Handy–Bessis bounds for the potential r + r² + 0.5r⁴ (three dimensions, ℓ = 2)

A particle in three dimensions has H = p² + V(r), with V = r + r² + 0.5r⁴ and ħ = 2m = 1. Its angular momentum is ℓ = 2. Bound the lowest level of this sector, E₀.

Bounds, including derived ones, are rounded outwards (lower ones down, upper ones up). Widths and widening factors come from the printed numbers.

The reduced radial function u obeys −u″ + Uu = Eu, with U = 6r⁻² + r + r² + 0.5r⁴, and vanishes at the origin like r³. The lowest state has no node, so μₜ = ∫rᵗ Gu dr, with G = r³, are the moments of a positive measure. For a test function Gh, (H − E)Gh = GR with
  R = −h″ − 6r⁻¹h′ + (0.5r⁴ + r² + r − E)h.
At E = E₀, ∫GRu dr = 0. Taking h = rᵗ gives
  0.5μₜ₊₄ + μₜ₊₂ + μₜ₊₁ − Eμₜ − t(t + 5)μₜ₋₂ = 0
With μ₀ = 1, in terms of E, μ₁, μ₋₁, μ₂ and μ₃,
  μ₄ = 2E − 2μ₁ − 2μ₂
  μ₅ = 2Eμ₁ + 12μ₋₁ − 2μ₂ − 2μ₃
  μ₆ = 28 − 4E + 4μ₁ + 4μ₂ + 2Eμ₂ − 2μ₃
  μ₇ = −4E + 52μ₁ − 4Eμ₁ − 24μ₋₁ + 8μ₂ + 4μ₃ + 2Eμ₃

Their Hankel matrix must be positive, also when weighted by r⁻¹. For instance,
  μ₂μ₄ − μ₃² = 2Eμ₂ − 2μ₁μ₂ − 2μ₂² − μ₃² ≥ 0
  μ₃μ₅ − μ₄² = −4E² + 8Eμ₁ + 8Eμ₂ − 4μ₁² − 8μ₁μ₂ + 2Eμ₁μ₃ − 4μ₂² − 2μ₂μ₃ − 2μ₃² + 12μ₃μ₋₁ ≥ 0
Where that fails, some h has R > 0, which the integral above forbids at E₀. At E = 9.7,
  h = r² − 4.4r + 5.1
  h′ = 2r − 4.4
  h″ = 2
  R = 0.5r⁶ − 2.2r⁵ + 3.55r⁴ − 3.4r³ − 9r² + 47.78r − 63.47 + 26.4r⁻¹
R is positive for r > 0, with minimum 0.15 at r ≈ 1.02. As h > 0 too, the local energy E + R/h exceeds E, and E₀ > 9.7 (Barta).
At E = 17,
  h = r⁴ − 7r³ + 15r² − 6r − 8.2
  h′ = 4r³ − 21r² + 30r − 6
  h″ = 12r² − 42r + 30
  R = 0.5r⁸ − 3.5r⁷ + 8.5r⁶ − 9r⁵ − 13.1r⁴ + 128r³ − 305.2r² + 261.8r − 70.6 + 36r⁻¹
R is positive for r > 0, with minimum 0.33 at r ≈ 1.90. Here h changes sign at r ≈ 2.12. Kept only where h < 0, so that hR < 0, the test function is a trial state of energy below E, so E₀ < 17.
The table has the best bounds found as more moments are used, each with an exactly checked h. Diagonalization guides the search for E. The interval's width is relative to the first excitation energy in this sector, E₁ − E₀ ≈ 8.56.

moments up to | matrix size | E₀ | width | seconds
r⁴ | 3 | ≥ −0.1 | — | 0.05
r⁶ | 4 | ≥ 9.9 | — | 0.06
r⁸ | 5 | [11.2, 15.5] | 0.50 | 0.09
r¹⁰ | 6 | [11.66, 12.07] | 0.048 | 0.09
r¹² | 7 | [11.942, 12.04] | 0.011 | 0.1
r¹⁴ | 8 | [11.942, 11.9582] | 0.0019 | 0.1
r¹⁶ | 9 | [11.9548, 11.9576] | 3.3×10⁻⁴ | 0.2
r²⁰ | 11 | [11.955449, 11.955525] | 8.9×10⁻⁶ | 0.3
r²⁴ | 13 | [11.9554778, 11.9554798] | 2.3×10⁻⁷ | 0.4

With moments up to r¹⁰: leaving out the matrix weighted by r⁻¹ widens the interval to [5.1, 18.9], by a factor of 34. Any positive factor may multiply both the measure and the test function, which changes the recursion. With moments up to r¹⁰, and factors scaled to the diagonalized state's size:

factor | E₀ | width
exp(−r) | [11.90, 12.27] | 0.043
exp(−3r) | [11.82, 12.09] | 0.032
exp(−7r) | [11.76, 13.3] | 0.18
exp(−0.4r²) | [11.945, 12.000] | 0.0064
exp(−r²) | [11.9541, 11.965] | 0.0013
exp(−2r²) | [−6.9, 12.44] | 2.3

With the factor exp(−r²),
  R = −h″ + (4r − 6r⁻¹)h′ + (0.5r⁴ − 3r² + r + 14 − E)h
  0.5μₜ₊₄ − 3μₜ₊₂ + μₜ₊₁ + [2(2t + 7) − E]μₜ − t(t + 5)μₜ₋₂ = 0
At E = 11.84,
  h = r⁴ − 10r³ + 27r² − 16r + 47
  h′ = 4r³ − 30r² + 54r − 16
  h″ = 12r² − 60r + 54
  R = 0.5r⁸ − 5r⁷ + 10.5r⁶ + 23r⁵ − 49.34r⁴ − 66.6r³ + 81.32r² + 188.44r − 276.48 + 96r⁻¹
R is positive for r > 0, with minimum 0.17 at r ≈ 1.47. Also h > 0, so E₀ > 11.84.
At E = 11.974,
  h = r⁴ − 2r³ − 0.55r² − r − 15
  h′ = 4r³ − 6r² − 1.1r − 1
  h″ = 12r² − 12r − 1.1
  R = 0.5r⁸ − r⁷ − 3.275r⁶ + 6.5r⁵ + 10.176r⁴ − 25.602r³ + 2.4857r² + 26.974r − 22.69 + 6r⁻¹
R is positive for r > 0, with minimum 0.055 at r ≈ 1.09. Here h changes sign at r ≈ 2.91, so E₀ < 11.974.

moments up to | E₀ with this factor | width | seconds
r⁴ | ≥ 11.1 | — | 0.04
r⁶ | [11.60, 12.6] | 0.12 | 0.07
r⁸ | [11.87, 11.969] | 0.012 | 0.08
r¹⁰ | [11.9541, 11.965] | 0.0013 | 0.1
r¹² | [11.9548, 11.95590] | 1.3×10⁻⁴ | 0.1
r¹⁴ | [11.95539, 11.955513] | 1.4×10⁻⁵ | 0.1
r¹⁶ | [11.9554776, 11.955490] | 1.4×10⁻⁶ | 0.2
r²⁰ | [11.95547876, 11.95547889] | 1.5×10⁻⁸ | 0.3

Perturbation theory about the Coulomb potential −18/r, whose lowest state is r³ exp(−3r), multiplies that state by 1 + h₁ + h₂ + …, with
  h₁ = (2160r − 240r² − 90r³ − 25r⁴ − 12r⁵)/720
  h₂ = (811624100r² − 198383150r³ − 53982775r⁴ − 6806100r⁵ − 3008460r⁶ + 2718540r⁷ + 687015r⁸ + 138600r⁹ + 27216r¹⁰)/195955200
Its partial sums, of the terms as rounded, compare with the best bounds on E₀ as follows.

order | energy term | sum | (sum − nearer bound)/(E₁ − E₀)
0 and 1 | 41/3 ≈ 13.67 | 13.67 | 0.20
2 | ≈ −3.99 | 9.68 | −0.27
3 | ≈ 16.54 | 26.22 | 1.7
4 | ≈ −306.64 | −280.42 | −34

Let E* be the lowest level for ℓ = 3. With test functions r⁴ exp(−r²) h,
  R = −h″ + (4r − 8r⁻¹)h′ + (0.5r⁴ − 3r² + r + 18 − E)h
  0.5μₜ₊₄ − 3μₜ₊₂ + μₜ₊₁ + [2(2t + 9) − E]μₜ − t(t + 7)μₜ₋₂ = 0
  μ₄ = −36 + 2E − 2μ₁ + 6μ₂
  μ₅ = −44μ₁ + 2Eμ₁ + 16μ₋₁ − 2μ₂ + 6μ₃
  μ₆ = −180 + 12E − 12μ₁ − 16μ₂ + 2Eμ₂ − 2μ₃
At E = 15.66,
  h = r⁴ − 8r³ + 20r² − 18.5r + 18.4
  h′ = 4r³ − 24r² + 40r − 18.5
  h″ = 12r² − 48r + 40
  R = 0.5r⁸ − 4r⁷ + 7r⁶ + 15.75r⁵ − 40.46r⁴ − 39.22r³ + 89.1r² + 141.11r − 316.944 + 148r⁻¹
R is positive for r > 0, with minimum 0.21 at r ≈ 1.14. Also h > 0, so E* > 15.66.
At E = 16.4,
  h = r² − 3r − 0.5
  h′ = 2r − 3
  h″ = 2
  R = 0.5r⁶ − 1.5r⁵ − 3.25r⁴ + 10r³ + 8.1r² − 17.3r − 18.8 + 24r⁻¹
R is positive for r > 0, with minimum 0.36 at r ≈ 1.25. Here h changes sign at r ≈ 3.16, so E* < 16.4.
Moments up to r²⁰ put E* in [15.76781214, 15.76781229], and E* − E₀ in [3.81233325, 3.81233353].